Electrons at fillings 1/4, 2/5 and 3/5 of the n = 1 Landau level, with softened Coulomb repulsion

Spin-polarized electrons on the infinite plane are confined to the n = 1 Landau level, with ν particles per flux quantum. Lengths are in magnetic lengths ℓ, and energies in e²/ℓ. The Coulomb law is softened over a length 3. The pair potential is v(r) = 1/√(r² + 9), with transform v̂(k) = 2π exp(−3k)/k. The level's form factor is F = 1 − (1/2)x, with x = k². We bound ε, the least interaction energy per particle less the uniform mean field, in this projected model.

Bounds are rounded outwards: lower ones down, and upper ones (the trial states' energies) up. Gaps and percentages come from the printed numbers.

The guiding centres Rⱼ have a structure factor s = ⟨|Σⱼ exp(ik·Rⱼ)|²⟩/N ≥ 0, averaged over angles and without the mean density's peak. Write x = k² and [f] = ∫s f exp(−x/2) dx. A particle has on average aₘ = 2ν − 2(−1)ᵐ + [Lₘ] ≥ 0 partners of relative angular momentum m, with Laguerre's Lₘ(x). The statistics make aₘ = 0 for even m. Pairs of holes can't be negative in number either, so aₘ ≥ 8 − 4/ν for odd m. With U = (1 − (1/2)x)² v̂/(4π), ε = ε₀ + [U]/2, where ε₀ = −½∫U exp(−x/2) dx = −0.133527, rounded down. Since s ≥ 0, any W ≤ U has [W] ≤ [U]. A certificate is a W whose moment the constraints bound from below. Interval arithmetic proves each inequality for all x > 0.

Those are the pair constraints. For three-fermion operators O, ⟨O†O + OO†⟩ ≥ 0 gives matrix conditions on the same unknowns. T2 is for a pair with odd m and a hole with angular momentum j about it, up to some m + j. Its diagonal is aₘ/4 + [ψ] ≥ 1, where ψ = 2(i!/(i + l)!) xˡ Lᵢ⁽ˡ⁾(x)² exp(−x/2), i = min(m, j) and l = |m − j|. T1 is for three particles, up to some total angular momentum, and starts with 3a₁ + a₃ ≥ 16 − 16/(3ν).

ν = 1/4. No short certificate was found that gains much.

ν = 2/5. No short certificate was found that gains much.

ν = 3/5. No short certificate was found that gains much.

Upper bounds come from Hartree–Fock states. Uniform occupation gives νε₀, and each density wave adds its direct energy less its exchange.

State | ν = 1/4 | ν = 2/5 | ν = 3/5
uniform occupation | −0.0333 | −0.0534 | −0.08011
stripes | −0.1195 (period 6.2) | −0.1243 (period 5.8) | −0.12739 (period 5.8)
triangular Wigner crystal | −0.1278 | −0.1278 | −0.12973 (of holes)
triangular crystal of 2-particle bubbles | −0.1250 | −0.1280 | −0.12989 (of holes)
triangular crystal of 3-particle bubbles | −0.1159 | −0.1266 | −0.12891 (of holes)

Optimized lower bounds follow, first from the pair constraints up to a given m, and last with one group of them left out.

Constraints | ν = 1/4 | ν = 2/5 | ν = 3/5 | Time
s ≥ 0 alone | −0.1336 | −0.1336 | −0.13353 | –
m ≤ 1 | −0.1336 | −0.1336 | −0.13353 | 0.04 s
m ≤ 3 | −0.1335 | −0.1336 | −0.13352 | 0.05 s
m ≤ 5 | −0.1335 | −0.1336 | −0.13352 | 0.06 s
m ≤ 7 | −0.1335 | −0.1336 | −0.13352 | 0.05 s
m ≤ 11 | −0.1335 | −0.1336 | −0.13352 | 0.08 s
m ≤ 15 | −0.1335 | −0.1336 | −0.13352 | 0.1 s
m ≤ 19 | −0.1335 | −0.1336 | −0.13352 | 0.1 s
pairs and T1 to 15 | −0.1335 | −0.1335 | −0.13351 | 0.2 s
pairs and T2 to 4 | −0.1335 | −0.1335 | −0.13351 | 0.2 s
pairs and T2 to 10 | −0.1334 | −0.1335 | −0.13347 | 0.5 s
pairs and T1 to 15 and T2 to 16 | −0.1331 | −0.1332 | −0.13331 | 1.8 s
m ≤ 19 without the statistics' zeros | −0.1335 | −0.1336 | −0.13352 | –
m ≤ 19 without aₘ ≥ 0 | −0.1336 | −0.1336 | −0.13352 | –
m ≤ 19 without hole pairs | – | – | −0.13352 | –

With gaps relative to the best trial state's gain over uniform occupation:
At ν = 1/4, −0.1331 ≤ ε ≤ −0.1278 (5.6%); T1 and T2 close 7.0% of the gap that pairs leave.
At ν = 2/5, −0.1332 ≤ ε ≤ −0.1280 (7.0%); T1 and T2 close 7.1% of the gap that pairs leave.
At ν = 3/5, −0.13331 ≤ ε ≤ −0.12989 (6.9%); T1 and T2 close 5.8% of the gap that pairs leave.